Two protons and two neutrons in the 0f7/2 shell with J = 0 and J = 1 pairing: bounds on the lowest I = 4, T = 0 level

Two protons and two neutrons occupy one j = 7/2 orbit, a finite basis of 16 states, as in the simplest model of ⁴⁴Ti on a ⁴⁰Ca core. In MeV,
H = −n₀ − n₁,
where n_J counts the pairs of angular momentum J = 0, …, 7 (isospin 1 for even J, 0 for odd). Bound E, the lowest of the five levels with total spin I = 4 and isospin T = 0.

After allowing for any numerical error, bounds are rounded outwards (lower ones down, upper ones up). Gaps and percentages come from the printed numbers.

⟨H⟩ depends only on the mean n_J ≥ 0, so minimizing it under any conditions that every state obeys bounds E from below. There are 4·3/2 = 6 pairs, so E ≥ 6·(−1) = −6. Written as a sum over pairs, T² fixes Y = n₀ + n₂ + n₄ + n₆ at T(T + 1)/2 + 3·4·2/8 = 3. Likewise I² fixes X = 2 n₁ + 6 n₂ + 12 n₃ + 20 n₄ + 30 n₅ + 42 n₆ + 56 n₇ at I(I + 1) + 4·2·j(j + 1) = 20 + 126 = 146. These sum rules give −3.41, at n₀ = 3, n₁ = 11/27 and n₇ = 70/27.

The square of the rank-k multipole operator (k = 2, …, 7) can't be negative. Recoupled into pairs, it is G_k = 4 + 2 Σ R_k(J) n_J ≥ 0, with R_k(J) = −8(−1)^J{7/2 7/2 J; 7/2 7/2 k} (a 6j symbol). The isovector one (k ≥ 1) is G′_k = 12 + 2 (Σ_(J even) − 3 Σ_(J odd)) R_k(J) n_J ≥ 0. The SO(5) quasi-spin Casimir gives n₀ = [(4 − v)(18 − v)/4 + t(t + 1)]/8 at seniority v and reduced isospin t. State counting allows (v, t) = (2, 1) and (4, 0), with n₀ = 5/4 and 0, so n₀ ≤ 5/4.

Of these 14 inequalities the minimum violates five. Each step imposes the violated one that raises the bound most. Only the closest runners-up are named, and bounds come from the unrounded minima.
1. G₃ = 4 − (462 n₀ + 286 n₁ + 22 n₂ − 186 n₃ − 202 n₄ + 6 n₅ + 238 n₆ − 98 n₇)/231 is −1.40 there. Imposing G₃ ≥ 0 gives E ≥ −3.02, at n₀ ≈ 2.378, n₁ ≈ 0.6377, n₄ ≈ 0.6218 and n₇ ≈ 2.362. In its place, n₀ ≤ 5/4 would give −3.02, G₅ (which was −2.0) would give −3.15 and G₇ (which was −1.4) would give −3.32.
2. Imposing n₀ ≤ 5/4 gives E ≥ −2.71, at n₀ = 5/4, n₁ ≈ 1.46, n₄ ≈ 0.763, n₆ ≈ 0.987 and n₇ ≈ 1.54. In its place, G₅ (which was −1.3) would give −2.80 and G′₁ (which was −0.65) would give −3.00.
Now all 14 hold. The linear program's multipliers give a certificate, in which no term after the first is negative in this sector. Using Σ n_J = 6,
H = −991/366 + (21/61) n₂ + (33/61) n₃ + (26/61) n₅ + (77/488) G₃ + (50/183) (5/4 − n₀) + (77/183) (Y − 3) + (5/366) (X − 146) ≥ −991/366.
Leaving out one group at a time, the linear program falls to −3.02 without the odd-rank G_k and to −2.80 without seniority, and can spare the G′_k or the even-rank G_k.

Trial states in this sector bound E from above. One of greatest G₂, with n_J ≈ 0.48, 0.46, 1.83, 0.47, 0.66, 0.08, 0.04, 1.99, gives E ≤ −0.93. The best I = 4, T = 0 vector in 49 determinants (7 ms), with n_J ≈ 1.19, 0.42, 0.24, 0.18, 1.43, 1.05, 0.14, 1.35, gives E ≤ −1.61. The best vector's excess of 1.10 MeV over −2.71 comes from the certificate's terms (multiplier times value in the unrounded state), led by (77/488)·2.88 for G₃ (41%), (26/61)·1.05 for n₅ (41%), (33/61)·0.183 for n₃ (9%) and (21/61)·0.236 for n₂ (7%).

For O of the form a†a†a† (T1) or a†a†a (T2), the three-body terms of O†O + OO† ≥ 0 cancel, which leaves 37 matrix conditions on the n_J, of size ≤ 8. Step 2 violates twelve, above all T2 at rank 3/2 and isospin 1/2. That one implies −48 n₀ − 73 n₁ + 127 n₂ + 76 n₃ + 15 n₄ + 147 n₅ − 3 n₆ + 5 n₇ ≥ 0, where step 2 has −150, and this cut alone gives −2.35. With all 37, a minimum (uncertified) has n_J ≈ 1.25, 1.01, 0.57, 0.00, 0.56, 0.33, 0.63, 1.67.
conditions | E ≥ | gap | time
sum rules | −3.41 | 144% | <1 ms
linear program | −2.71 | 88% | <1 ms
+ T1 | −2.71 | 88% | 20 ms
+ T2 | −2.26 | 52% | 40 ms
Gaps to the upper bound are shares of the 1.25 MeV of binding below −0.36, the mean energy of all T = 0 states. So −2.26 ≤ E ≤ −1.61 MeV, with the lower bound from the T2 row, whose own certificate isn't printed.

For 4 nucleons and I = 4, each isospin has its own value of Y, and so its own two lower bounds and upper bound:
T | levels | linear program | + T1, T2 | E ≤
0 | 5 | −2.71 | −2.26 | −1.61
1 | 4 | −2.22 | −1.85 | −1.25
2 | 2 | −0.50 | −0.50 | −0.49
The best trial state has T = 0, but these figures don't exclude T = 1 as the lowest.